The saturation field of the spin-(½, ½, 1) Heisenberg double sawtooth chain

Each cell n ∈ ℤ has spins aₙ, bₙ and cₙ of lengths ½, ½ and 1 (ħ = 1), and

H = H₀ − h Sᶻ_total, with H₀ = Σₙ [aₙ·bₙ + aₙ·cₙ + bₙ·aₙ₊₁ + cₙ·aₙ₊₁ + 0.5 aₙ·aₙ₊₁].

Bracket h_sat, the least h at which the polarized state is a ground state.

Upper bounds are rounded up, after adding a tiny safety margin.

The polarized state has ⟨H₀⟩ = 2 × 1/4 + 2 × 1/2 + 0.5 × 1/4 = 1.625 per cell. A magnon (one spin lowered by a step) of momentum k costs an eigenvalue of h + T, where the Hermitian matrix T has

T_aa = −3.5 + 0.5 cos k, T_bb = −1, T_cc = −1, T_ab = 0.5 (1 + e^(−ik)), T_ac = 0.5√2 (1 + e^(−ik)), T_bc = 0.

With u = cos k, det(h + T) = (h − 4)(h − 1)(h + 0.5u − 0.5). The largest root in h is the same at every k (a flat band). Below it a magnon lowers the energy, so h_sat ≥ h₁ = 4.

For each spin let ν = s − Sᶻ and β = S⁺/√(2s). Then, summing the quadratic form over sites, H = const + β†(h + T)β + V, with

V = Σₙ [ν(aₙ)ν(bₙ) + ν(aₙ)ν(cₙ) + ν(bₙ)ν(aₙ₊₁) + ν(cₙ)ν(aₙ₊₁) + 0.5 ν(aₙ)ν(aₙ₊₁) + (h − 1) ν(cₙ)(ν(cₙ) − 1)/2].

At h = 4, with |A|² = A†A, β†(h + T)β = Σₙ [(1/12) |a⁺ₙ + 6b⁺ₙ + a⁺ₙ₊₁|² + (1/6) |a⁺ₙ + 3c⁺ₙ + a⁺ₙ₊₁|²]. Every part is nonnegative at h₁, so h_sat = h₁ exactly.

For comparison, H is the sum of the translates of

K = a₁·b₁ + a₁·c₁ + b₁·a₂ + c₁·a₂ + (1/2) a₁·a₂ − h[(1/2) (aᶻ₁ + aᶻ₂) + bᶻ₁ + cᶻ₁],

whose polarized state lies below all its states with 1, 2, 3 and 4 magnons beyond h ≈ 4.00000, 3.457, 1.600 and 0.762 respectively (no larger number needs more than the highest of these), so h_sat ≤ 4.00001.

With coupling g on aₙ·aₙ₊₁, the cluster c₁…b₃ confirms each h₁ as h_sat to 0.00001:

g | h₁ | reached at
−0.5 | 4 | k = 0
0.25 | 4 | k = 0
0.75 | 4.5 | k = π
1 | 5 | k = π
1.5 | 6 | k = π
2 | 7 | k = π